TM gap above band 3 of a hexagonal photonic crystal of round rods, with plane group p3

Light in the plane of an infinite crystal obeys −∇²E = (2πν)² εE, for the field perpendicular to the plane, where ν is 1 over the vacuum wavelength. The cell is spanned by two unit vectors 120° apart. With centres in fractional coordinates, ε = 16 in discs of radius 0.08 centred at (0.35, 1/60), (2/3, 0.65) and (59/60, 1/3); ε = 16 in a disc of radius 0.04 centred at (1/3, 2/3); and ε = 1 elsewhere. Bound max ν₃(k) and min ν₄(k) over the Brillouin zone.

Bounds, including that on |k|, are rounded outwards (lower ones down, upper ones up). So are the percentages that bound gap/midgap, which come from the printed bounds on ν.

Wave vectors are listed in the reciprocal basis, so exp(2πi G·r) is periodic for integers G = (h, j), and |G|² = (4/3)[h² + hj + j²]. The discs fill f = 3×π×0.08²/(√3/2) ≈ 0.06965 and π×0.04²/(√3/2) ≈ 0.005804 of the cell. So ε has mean 2.132 and Fourier coefficients 15 × Σ f F S, where F = 2J₁(x)/x at x = 2π|G| × radius, and S is the mean of exp(−2πi G·r) over the centres. These are the first few, with each entry calculated from unrounded values:

G | G² | x | F | S | coefficient
(1, 0) | 4/3 | 0.58, 0.29 | 0.958, 0.990 | −0.031 + 0.054i, −0.5 − 0.866i | −0.074 − 0.021i
(1, 1) | 4 | 1.01, 0.50 | 0.879, 0.969 | −0.494 − 0.857i, 1 | −0.369 − 0.787i
(2, 0) | 16/3 | 1.16, 0.58 | 0.841, 0.958 | 0.056 + 0.098i, −0.5 + 0.866i | 0.008 + 0.158i
(1, 2) | 28/3 | 1.54, 0.77 | 0.733, 0.928 | −0.118 + 0.116i, −0.5 + 0.866i | −0.130 + 0.159i
(2, 1) | 28/3 | 1.54, 0.77 | 0.733, 0.928 | 0.159 + 0.044i, −0.5 − 0.866i | 0.081 − 0.036i
(3, 0) | 12 | 1.74, 0.87 | 0.666, 0.908 | 0.967, 1 | 0.752
(2, 2) | 16 | 2.01, 1.01 | 0.573, 0.879 | −0.481 + 0.827i, 1 | −0.211 + 0.495i

Write [g] for a function's matrix in the kept plane waves. Ritz's method, with [ε], gives upper bounds. By Cauchy–Schwarz, multiplication by a positive g is at least the operator that is [1/g]⁻¹ on those waves and 0 on the rest. Apply that to g = c − ε, with a constant c > 16. The omitted waves then decouple and see ε = c. So replacing [ε] by c − [1/g]⁻¹ gives lower bounds, so long as each omitted wave has |k + G|² ≥ cν².

Symmetry and time reversal leave 1/6 of the zone, a triangle with corners Γ = (0, 0), K′ = (2/3, −1/3) and K = (1/3, 1/3). There |k| ≤ 0.667, so c = (least omitted |G| − 0.667)²/0.84², rounded down, serves up to ν = 0.84. Where a coarse search puts the edges:

waves | next G² | c | ν₃ at Γ | ν₄ at M = (1/2, 0) | time
13 | 16/3 | 3.82 | ≤ 0.586, no lower bound | ≤ 0.836, no lower bound | 3 ms
43 | 52/3 | 17.3 | [0.423, 0.531] | [0.525, 0.791] | 7 ms
121 | 48 | 55.5 | [0.5093, 0.5178] | [0.736, 0.765] | 40 ms
349 | 388/3 | 162 | [0.5156, 0.5174] | [0.7535, 0.7571] | 0.6 s

With 349 waves, the symmetry points and corners have:

k | vacuum ν² | ν₃ | ν₄
Γ | 0, 4/3 (×6) | [0.515, 0.518] | [0.774, 0.779]
M = (1/2, 0) | 1/3 (×2), 1 (×2) | [0.493, 0.496] | [0.753, 0.758]
K′ | 4/9 (×3), 16/9 (×3) | [0.418, 0.420] | [0.755, 0.759]

The quadratic form is convex in k. So on a triangle, the top Ritz value in the centre's three lowest states is greatest at a corner, and bounds ν₃ from above. Five triangles give ν₃ ≤ 0.5394:

corners | its ν there
Γ, (1/3, −1/6), (1/6, 1/6) | 0.5394, 0.5115, 0.5115
(1/6, 1/6), (1/3, −1/6), (1/3, 1/12) | 0.5032, 0.5192, 0.4969
(1/6, 1/6), (1/3, 1/12), K | 0.4995, 0.5030, 0.4333
(1/3, −1/6), (1/2, 0), K | 0.5345, 0.4993, 0.4833
(1/3, −1/6), K′, (1/2, 0) | 0.5091, 0.4370, 0.5207

For ν₄, take the lower-bound form, replace it by its tangent in k at the centre, and add a large penalty, of rank three, on its own three lowest states there. The least eigenvalue is then at most ν₄², and concave in k, so it's least at a corner. Five triangles give ν₄ ≥ 0.7234:

corners | its ν there
Γ, (1/3, −1/6), (1/6, 1/6) | 0.7634, 0.7456, 0.7457
(1/6, 1/6), (1/3, −1/6), K | 0.7558, 0.7235, 0.7234
(1/3, −1/6), (1/2, 0), (1/3, 1/12) | 0.7455, 0.7467, 0.7501
(1/3, −1/6), K′, (1/2, 0) | 0.7480, 0.7422, 0.7377
(1/3, 1/12), (1/2, 0), K | 0.7517, 0.7437, 0.7403

Now bisect the worst cell repeatedly, each half keeping its parent's bound if that is better.

triangles | max ν₃ ≤ | min ν₄ ≥ | gap/midgap ≥ | time
1 + 1 | 0.6090 | 0.6882 | 12.2% | 0.3 s
5 + 5 | 0.5394 | 0.7234 | 29.1% | 1.9 s
20 + 20 | 0.5176 | 0.7473 | 36.3% | 7.7 s
20 + 80 | 0.5176 | 0.7531 | 37.0% | 28 s
20 + 240 | 0.5176 | 0.7535 | 37.1% | 72 s

So 0.5176 < ν < 0.7535 has no TM mode. Conversely ν₃ ≥ 0.5156 at Γ and ν₄ ≤ 0.7571 at M = (1/2, 0), which encloses both edges and limits the ratio to 38.0%. Before rounding, the cutoff's uncertainty in those two levels makes up 96% of the enclosures' combined width. Those two Ritz states hold 90% and 68% of their electric energy where ε = 16.

TE modes fill this gap: band 1 runs from 0 at Γ to above 0.599 at K′ and band 2 runs from below 0.542 at M = (1/2, 0) to above 0.839 at Γ.

With 151 waves and other sizes:

radius | max ν₃ | min ν₄
0.065, 0.025 | [0.574, 0.589] | [0.858, 0.894]
0.075, 0.035 | [0.526, 0.539] | [0.770, 0.807]
0.085, 0.045 | [0.487, 0.499] | [0.693, 0.723]
0.095, 0.055 | [0.456, 0.467] | [0.631, 0.654]

Raising ε anywhere lowers every frequency, so 0.589 < ν < 0.631 stays free of TM modes even if each radius errs independently by up to 0.015.